Finite-size gap criteria for an anisotropic spin-½ ladder with an exact ground state

On an infinite chain with the rung singlet |s⟩ and the rung triplets |+⟩, |0⟩, |−⟩, Ω has amplitudes ⋯A(s₁)A(s₂)⋯, where
A(s) = [[5,0], [0,5]]
A(+) = [[0,2], [0,0]]
A(0) = [[2,0], [0,−2]]
A(−) = [[0,0], [−1,0]]
In H = Σhᵢ, each h projects 2 adjacent sites on the kernel of their density matrix in Ω. Bound the bulk gap Δ.

All bounds are rounded outwards (lower ones down, upper ones up). The percentage width comes from the printed bounds, as does the factor after “at least”, which is rounded down.

The entries of A(s₁)A(s₂) give the 2-site states that occur in Ω:
(1,1): 25|ss⟩ + 10|s0⟩ − 2|+−⟩ + 10|0s⟩ + 4|00⟩
(1,2): 10|s+⟩ + 10|+s⟩ − 4|+0⟩ + 4|0+⟩
(2,1): −5|s−⟩ + 2|0−⟩ − 5|−s⟩ − 2|−0⟩
(2,2): 25|ss⟩ − 10|s0⟩ − 10|0s⟩ + 4|00⟩ − 2|−+⟩
They span 4 of 16 dimensions. Products of length 1 span all 2×2 matrices and 2 sites have exactly 4 zero-energy states. So on any longer stretch those differ only by their end indices, and Ω is the infinite chain's only one. The range of h is the orthogonal complement, spanned by these vectors:
|++⟩
|−−⟩
|s0⟩ − |0s⟩; 2|+−⟩ + |00⟩ + 2|−+⟩; 5|+−⟩ + |0s⟩ − 5|−+⟩; 2|ss⟩ + 3|+−⟩ − 11|00⟩ + 3|−+⟩
|s+⟩ − |+s⟩; |+0⟩ + |0+⟩; |s+⟩ + |+s⟩ + 2|+0⟩ − 3|0+⟩
|s−⟩ − |−s⟩; |0−⟩ + |−0⟩; |s−⟩ + 2|0−⟩ + |−s⟩ − 3|−0⟩

H² is H plus anticommutators, and only those of overlapping terms can be negative. Projectors obey {h₁,h₂} ≥ −c(h₁ + h₂), where c² is the largest eigenvalue x < 1 of h₁h₂. Its distinct blocks with such an x above 0:
On the 20 states connected to |sss⟩ h₁ and h₂ have ranks 14 and 14; x = 0.2554
On the 15 states connected to |ss+⟩ h₁ and h₂ have ranks 11 and 11; x = 0.2454
On the 6 states connected to |s++⟩ h₁ and h₂ have ranks 5 and 5; (3364x − 441)(x − 1)⁴ = 0; x = 0.1311
So c ≤ 0.506: H² ≥ (1 − 2c)H has coefficient −0.012 and fails.

Finite-size criteria. Let εₘ be the least nonzero level of m consecutive terms. Here ε₅ ≥ 0.1385, so for weights wⱼ the translates of (Σwⱼhⱼ)² sum to at least ε₅(Σwⱼ)²H/5, by Cauchy–Schwarz. That sum counts the products of terms n apart with weight qₙ = Σwⱼwⱼ₊ₙ. Compared with q₁H², it lacks only products of commuting terms, which are ≥ 0, and h² = h bounds its excess.
Knabe's flat weights: w = (1, 1, 1, 1, 1), q = (5, 4, 3, 2, 1), so 4H² + H ≥ (5²/5)·0.1385H, which is empty unless ε₅ > 1/5.
Gosset and Mozgunov's j(m + 1 − j): w = (5, 8, 9, 8, 5), q = (259, 224, 154, 80, 25), so 224H² + 35H ≥ (35²/5)·0.1385H, which is empty unless ε₅ > 1/7.

The transfer map E(X) = ΣA(s)XA(s)ᵀ is [[29,4], [1,29]] on X₁₁,X₂₂ and 21 on X₁₂ (likewise transposed). From (x − 21)²(x − 27)(x − 31) = 0 its top eigenvalue is λ = 31, with left eigenvector L = diag(1, 2) and right R = diag(2, 1). The next in modulus is 27, so the correlation length is 7.24.

One site has density matrix [[25,0,0,0], [0,1,0,0], [0,0,4,0], [0,0,0,1]]/31. A single mode Σₓe^(ikx)(Oₓ − ⟨O⟩)Ω is orthogonal to Ω, so Δ is at most its energy f/S, where f and S are the Fourier sums over all x of ⟨O₀†HOₓ⟩ and of the connected Cₓ = ⟨O₀†Oₓ⟩. Cₓ and S come from unrounded values. The 9 best distinct bounds from Sᶻ and the |s⟩⟨t|, with k the best multiple of π/2 or π/3 for each O:
O | ⟨O⟩ | C₀, C₁, C₂ | f | k | S | Δ ≤
Sᶻ | 0 | 2/31, −4/961, −0.00363 | 0.0686 − 0.0686 cos k | π/3 | 58/853 | 0.505
|s⟩⟨s| | 25/31 | 150/961, 0, 0 | 0.2007 − 0.1115 cos k | 0 | 150/961 | 0.572
|s⟩⟨+| | 0 | 1/31, 25/961, 0.0176 | 0.008028 + 0.005578 cos k | 0 | 6/31 | 0.0703
|s⟩⟨0| | 0 | 4/31, 100/961, 0.0906 | 0.0321 − 0.00348 cos k | 0 | 54/31 | 0.0165
|+⟩⟨s| | 0 | 25/31, 25/961, 0.0176 | 1.0376 − 0.49410 cos k | 0 | 30/31 | 0.562
|+⟩⟨+| | 1/31 | 30/961, −1/961, −27/29791 | 0.034312 − (29/961) cos k | 0 | 29/1922 | 0.275
|+⟩⟨0| | 0 | 4/31, −4/961, −84/29791 | 0.166 − 0.0958 cos k | 0 | 16/155 | 0.681
|0⟩⟨s| | 0 | 25/31, 100/961, 0.0906 | 0.957 − 0.434 cos k | 0 | 75/31 | 0.217
|0⟩⟨+| | 0 | 1/31, −4/961, −84/29791 | 0.03826 − 0.03387 cos k | π/3 | 0.03415 | 0.625
Optimizing a plane wave of one tensor B that replaces the A's on 1, 2, 3, 4 sites (12, 48, 192, 768 parameters, 6 s) gives Δ ≤ 0.00947, 0.00946, 0.00946, 0.00946 at k = 0.

The lower bounds from each length follow, but no length makes a finite-size criterion positive. A semidefinite program also finds a γ for which H² − γH splits into positive m-term pieces and positive distant products, so Δ ≥ γ.
m | largest matrix | εₘ ≥ | unknowns in the program | γ | seconds
2 | 20 | 0.4946 | 24 | 0.00414 | 0.05
3 | 70 | 0.2916 | 425 | 0.00708 | 0.4
4 | 252 | 0.1932 | 6312 | 0.00816 | 51
5 | 924 | 0.1385 | – | not run | 2

So 0.00816 ≤ Δ ≤ 0.00946, a width of 14% of the upper bound. The level ε₅ exceeds Δ by a factor of at least 14.

Multiplying A(s) by t and rebuilding h gives these brackets, from γ on 3 terms and B on 3 sites:
t | correlation length | Δ
1/3 | 1.64 | 0.160 to 0.161
1/2 | 2.53 | 0.0732 to 0.0734
1 | 7.24 | 0.00708 to 0.00946
2 | 26.0 | 0 to 0.000739
3 | 57.2 | 0 to 0.000153